Lattice gas on the square-kagome lattice, with a hard core, V₂, V₃, ε_A and ε_B

The infinite square-kagome lattice has sites (−1,−1), (1,−1), (−1,1), (1,1) of type A and (3,0), (0,3) of type B, repeated with periods (6,0) and (0,6), with metric R² = x² + y². Each site has an occupation n = 0 or 1, and H = Σ V nᵢnⱼ, counting each pair once, with couplings labelled by symmetry class. No two particles may form a pair of class 1. A particle also costs ε_A on type A and ε_B on type B.

class | R² | example | pairs per site
1 | 4 | (−1,1) to (1,1), A–A | 2/3
2 | 5 | (1,1) to (3,0), A–B | 4/3
3 | 8 | (−1,−1) to (1,1), A–A | 1/3

Bound the least energy per site E₀ at each density θ from 0 to close packing, for (V₂, V₃, ε_A, ε_B) = (4, −3, 3, 0), (10, 2, 0, 1), (12, 3, 8, 0) and (12, 1, 0, 7).

With spatial averages θ = ⟨n⟩ and P = ⟨nᵢnⱼ⟩, the energy per site is E = (4/3)V₂P₂ + (1/3)V₃P₃ + (2/3)ε_A θ_A + (1/3)ε_B θ_B. An inequality that holds in every state of a small cluster can be averaged over all the cluster's symmetry images. That makes it a linear constraint on these moments in any configuration, periodic or not. Below, a, b, c, … are the values on a cluster's sites, in order, and brackets give the classes of their pairs. Coexisting domains of two structures attain the chord between their points (θ, E). Kanamori's method proves a chord to be E₀ by writing E minus the chord as a sum of nonnegative terms. Overall θ = (2θ_A + θ_B)/3.

For (4, −3, 3, 0), E = 2θ_A + (16/3)P₂ − P₃. A search of periodic cells suggests these structures, with moments (θ_A, θ_B, P₂, P₃):
I: the empty lattice; (0, 0, 0, 0); θ = 0, E = 0
II: vacancies on type A and particles on type B; (0, 1, 0, 0); θ = 1/3, E = 0
III: vacancies only where x − y ≡ 1, 2 mod 3 (6-site cell); (1/2, 1, 1/2, 1/2); θ = 2/3, E = 19/6

On the pair a (−1,−1), b (1,1) [types AA; in class 3], L₁ = ⟨a(1−b)⟩ = θ_A − P₃ ≥ 0.
Chord I–II is exact, as E = L₁ + θ_A + (16/3)P₂ ≥ 0.
On the triangle a (1,−1), b (3,0), c (1,1) [types ABA; ac excluded; ab, bc in class 2], the integer N = a+b+c has ⟨N⟩ = 2θ_A + θ_B and ⟨N²⟩ = 2θ_A + θ_B + 4P₂, so (N−1)(N−2) ≥ 0 gives L₂ = 1 − 2θ_A − θ_B + 2P₂ ≥ 0.
Chord II–III is exact, as E − ((19/2)θ − 19/6) = L₁ + (8/3)L₂ + (1/2)(1 − θ_B) ≥ 0.
On (−1,1), (1,1) [types AA; excluded], L₃ = ⟨(1−a)(1−b)⟩ = 1 − 2θ_A ≥ 0.
Also 2/3 − θ = (1/3)L₃ + (1/3)(1 − θ_B), so III is close-packed.

So at chemical potential μ the ground state has θ = 1/3 for 0 < μ < 19/2. A linear program at fixed θ also bounds E₀, starting from the range that the one-site moments leave each term alone (Fréchet's inequalities). The table gives its bound at the θ of II and III as larger clusters are admitted, and the worst gap there, relative to |E| = 19/6 of III.

θ | 1/3 | 2/3 | gap
each term alone (Fréchet) | 0 | 1 | 68%
plus L on ≤ 2 sites | 0 | 19/6 | 0
plus L on ≤ 3 sites | 0 | 19/6 | 0

For (10, 2, 0, 1), E = (1/3)θ_B + (40/3)P₂ + (2/3)P₃. The candidates are:
I: θ = 0, E = 0
IV: particles only where x − y ≡ 1 mod 3 (6-site cell); (1/4, 0, 0, 0); θ = 1/6, E = 0
V: particles only where x + y ≡ 2, 4, 9 mod 12 (12-site cell); (1/4, 1/2, 0, 0); θ = 1/3, E = 1/6
VI: particles only where x + y ≡ 3, 4 mod 6 (6-site cell); (1/4, 1, 1/4, 0); θ = 1/2, E = 11/3
III: θ = 2/3, E = 22/3

Chord I–IV is exact, as E = (1/3)θ_B + (40/3)P₂ + (2/3)P₃ ≥ 0.
On the square a (−1,−1), b (1,−1), c (−1,1), d (1,1) [types AAAA; ab, ac, bd, cd excluded; ad, bc in 3], N = a+b+c+d has ⟨N⟩ = 4θ_A and ⟨N²⟩ = 4θ_A + 4P₃, so (N−1)(N−2) ≥ 0 gives L₄ = 1 − 4θ_A + 2P₃ ≥ 0.
Chord IV–V is exact, as E − (θ − 1/6) = (1/6)L₄ + (40/3)P₂ + (1/3)P₃ ≥ 0.
Chord V–VI is exact, as E − (21θ − 41/6) = (20/3)L₂ + (1/6)L₄ + (1/3)P₃ ≥ 0.
Chord VI–III is exact, as E − (22θ − 22/3) = (20/3)L₂ + (1/3)L₄ + (1/3)(1 − θ_B) ≥ 0.
So θ = 1/6 for 0 < μ < 1, θ = 1/3 for 1 < μ < 21 and θ = 1/2 for 21 < μ < 22. At θ = 2/3 the linear program's bound, with Fréchet's inequalities always kept, drops from 22/3 to 7 without L₄. No other single L matters there.

For (12, 3, 8, 0), E = (16/3)θ_A + 16P₂ + P₃. The candidates are:
I: θ = 0, E = 0
II: θ = 1/3, E = 0
VI: θ = 1/2, E = 16/3
III: θ = 2/3, E = 67/6

Chord I–II is exact, as E = (16/3)θ_A + 16P₂ + P₃ ≥ 0.
Chord II–VI is exact, as E − (32θ − 32/3) = 8L₂ + (8/3)(1 − θ_B) + P₃ ≥ 0.
Chord VI–III is exact, as E − (35θ − 73/6) = 8L₂ + (1/2)L₄ + (11/3)(1 − θ_B) ≥ 0.
So θ = 1/3 for 0 < μ < 32 and θ = 1/2 for 32 < μ < 35. At θ = 2/3 the linear program's bound drops from 67/6 to 32/3 without L₄. No other single L matters there.

For (12, 1, 0, 7), E = (7/3)θ_B + 16P₂ + (1/3)P₃. The candidates are:
I: θ = 0, E = 0
IV: θ = 1/6, E = 0
VII: particles only where x − y ≡ 1, 2 mod 3 (6-site cell); (1/2, 0, 0, 1/2); θ = 1/3, E = 1/6
III: θ = 2/3, E = 21/2

Chord I–IV is exact, as E = (7/3)θ_B + 16P₂ + (1/3)P₃ ≥ 0.
Chord IV–VII is exact, as E − (θ − 1/6) = (1/6)L₄ + 2θ_B + 16P₂ ≥ 0.
Chord VII–III is exact, as E − (31θ − 61/6) = 8L₂ + 2L₃ + (1/6)L₄ ≥ 0.
So θ = 1/6 for 0 < μ < 1 and θ = 1/3 for 1 < μ < 31. At θ = 2/3 the linear program's bound drops from 21/2 to 31/3 without L₄. No other single L matters there.

The searches whose results were kept took 0.4 s.